Single positivity conditions for spinless fermions on a triangular prism

The c are fermion operators, and n = c†c. There are N particles. Enclose the lowest eigenvalue E₀ of
  (a) H = 4n₁n₂ + 4n₁n₃ + 6n₁n₄ + 4n₂n₃ + 6n₂n₅ + 6n₃n₆ + 4n₄n₅ + 4n₄n₆ + 4n₅n₆ + (c†₁c₂ + c†₁c₃ + c†₁c₄ + c†₂c₃ + c†₂c₅ + c†₃c₆ + c†₄c₅ + c†₄c₆ + c†₅c₆ + h.c.); N = 2
  (b) H = 3n₁n₂ + 3n₁n₃ + 8n₁n₄ + 3n₂n₃ + 8n₂n₅ + 8n₃n₆ + 3n₄n₅ + 3n₄n₆ + 3n₅n₆ − (c†₁c₂ + c†₁c₃ − c†₁c₄ + c†₂c₃ − c†₂c₅ − c†₃c₆ + c†₄c₅ + c†₄c₆ + c†₅c₆ + h.c.); N = 4

Bounds are rounded outwards (lower ones down, upper ones up). Percentages come from the rounded numbers as printed.

(a) H is unchanged by complex conjugation and the site permutations (1 5 3 4 2 6) and (1 2)(4 5). Average the ground state over the group that these generate, and write ≃ between operators that then have equal means. Then H ≃ 12c†₁c₂ + 6c†₁c₄ + 24n₁n₂ + 18n₁n₄. The aim is to write this as a constant plus positive multiples of operators P with ⟨P⟩ ≥ 0. Below, |A|² is A†A. The standard conditions D, Q and G are A†A for A made of cc, c†c† and c†c, while T1 and T2 are A†A + AA† for ccc and c†cc.

With inequalities on single sites and bonds, the operators are
  P₁ = 2 − Σn ≃ 2 − 6n₁ (mean 0)
  P₂ = n₁n₂ (D)
  P₃ = |n₁(1 − n₂) + c†₁c₂|² = n₁ + n₂ − 2n₁n₂ + (c†₁c₂ + h.c.) ≃ 2n₁ + 2c†₁c₂ − 2n₁n₂
  P₄ = n₁n₄ (D)
  P₅ = |n₁(1 − n₄) + c†₁c₄|² = n₁ + n₄ − 2n₁n₄ + (c†₁c₄ + h.c.) ≃ 2n₁ + 2c†₁c₄ − 2n₁n₄
Then H ≃ 3P₁ + 36P₂ + 6P₃ + 24P₄ + 3P₅ − 6, so E₀ ≥ −6.

Allowing triangles too, the new operators are
  P₆ = |c₁ + c₂ + c₃|² = n₁ + n₂ + n₃ + (c†₁c₂ + c†₁c₃ + c†₂c₃ + h.c.) ≃ 3n₁ + 6c†₁c₂
  P₇ = n₁n₂n₃ + (1 − n₁)(1 − n₂)(1 − n₃) = 1 − n₁ − n₂ − n₃ + n₁n₂ + n₁n₃ + n₂n₃ ≃ 1 − 3n₁ + 3n₁n₂ (T1)
Then H ≃ 12P₂ + 24P₄ + 3P₅ + 2P₆ + 4P₇ − 4, so E₀ ≥ −4.

For an upper bound, take the state (unnormalized; a ket lists its sites' occupations, and its own creation operators stand in the order of those sites):
  2|110000⟩ − 2|101000⟩ − 5|100010⟩ + 5|100001⟩ + 2|011000⟩ + 5|010100⟩ − 5|010001⟩ − 5|001100⟩ + 5|001010⟩ + 2|000110⟩ − 2|000101⟩ + 2|000011⟩ on sites 1, 2, 3, 4, 5 and 6, with ⟨c†₁c₂⟩ = ⟨c†₁c₃⟩ = ⟨c†₂c₃⟩ = ⟨c†₄c₅⟩ = ⟨c†₄c₆⟩ = ⟨c†₅c₆⟩ = −1/6, ⟨c†₁c₄⟩ = ⟨c†₂c₅⟩ = ⟨c†₃c₆⟩ = −20/87, ⟨n₁n₂⟩ = ⟨n₁n₃⟩ = ⟨n₂n₃⟩ = ⟨n₄n₅⟩ = ⟨n₄n₆⟩ = ⟨n₅n₆⟩ = 2/87, ⟨n₁n₄⟩ = ⟨n₂n₅⟩ = ⟨n₃n₆⟩ = 0
This gives 12·(−1/6) + 6·(−20/87) = −98/29 from the hopping and 24·(2/87) = 16/29 from the interaction. So ⟨H⟩ = −82/29 ≤ −2.8275.

Hence −4 ≤ E₀ ≤ −2.8275, a gap of 35% of the energy that the trial state gains by hopping (3.379). Numerically (uncertified) E₀ ≈ −2.8284, so the lower bound has over 99% of the slack.

(b) Average as before. Then H ≃ −12c†₁c₂ + 6c†₁c₄ + 18n₁n₂ + 24n₁n₄.

With inequalities on single sites and bonds, the operators are
  P₁ = Σn − 4 ≃ −4 + 6n₁ (mean 0)
  P₂ = (1 − n₁)(1 − n₂) = 1 − n₁ − n₂ + n₁n₂ ≃ 1 − 2n₁ + n₁n₂ (Q)
  P₃ = |n₁(1 − n₂) − c†₁c₂|² = n₁ + n₂ − 2n₁n₂ − (c†₁c₂ + h.c.) ≃ 2n₁ − 2c†₁c₂ − 2n₁n₂
  P₄ = (1 − n₁)(1 − n₄) = 1 − n₁ − n₄ + n₁n₄ ≃ 1 − 2n₁ + n₁n₄ (Q)
  P₅ = |n₁(1 − n₄) + c†₁c₄|² = n₁ + n₄ − 2n₁n₄ + (c†₁c₄ + h.c.) ≃ 2n₁ + 2c†₁c₄ − 2n₁n₄
Then H ≃ 17P₁ + 30P₂ + 6P₃ + 30P₄ + 3P₅ + 8, so E₀ ≥ 8.

Allowing triangles too, the new operators are
  P₆ = |c†₁ + c†₂ + c†₃|² = 3 − n₁ − n₂ − n₃ − (c†₁c₂ + c†₁c₃ + c†₂c₃ + h.c.) ≃ 3 − 3n₁ − 6c†₁c₂
  P₇ = n₁n₂n₃ + (1 − n₁)(1 − n₂)(1 − n₃) = 1 − n₁ − n₂ − n₃ + n₁n₂ + n₁n₃ + n₂n₃ ≃ 1 − 3n₁ + 3n₁n₂ (T1)
Then H ≃ 13P₁ + 30P₄ + 3P₅ + 2P₆ + 6P₇ + 10, so E₀ ≥ 10.

For an upper bound, take the state:
  |111100⟩ + |111010⟩ + |111001⟩ + 2|110101⟩ + 2|110011⟩ − 2|101110⟩ + 2|101011⟩ + |100111⟩ − 2|011110⟩ − 2|011101⟩ + |010111⟩ + |001111⟩ on sites 1, 2, 3, 4, 5 and 6, with ⟨c†₁c₂⟩ = ⟨c†₁c₃⟩ = ⟨c†₂c₃⟩ = ⟨c†₄c₅⟩ = ⟨c†₄c₆⟩ = ⟨c†₅c₆⟩ = 1/6, ⟨c†₁c₄⟩ = ⟨c†₂c₅⟩ = ⟨c†₃c₆⟩ = −4/15, ⟨n₁n₂⟩ = ⟨n₁n₃⟩ = ⟨n₂n₃⟩ = ⟨n₄n₅⟩ = ⟨n₄n₆⟩ = ⟨n₅n₆⟩ = 11/30, ⟨n₁n₄⟩ = ⟨n₂n₅⟩ = ⟨n₃n₆⟩ = 1/3
This gives −12·(1/6) + 6·(−4/15) = −18/5 from the hopping and 18·(11/30) + 24·(1/3) = 73/5 from the interaction. So ⟨H⟩ = 11.

Hence 10 ≤ E₀ ≤ 11, a gap of 28% of the energy that the trial state gains by hopping (3.6). Numerically E₀ ≈ 11.0000, so the lower bound has all of the slack.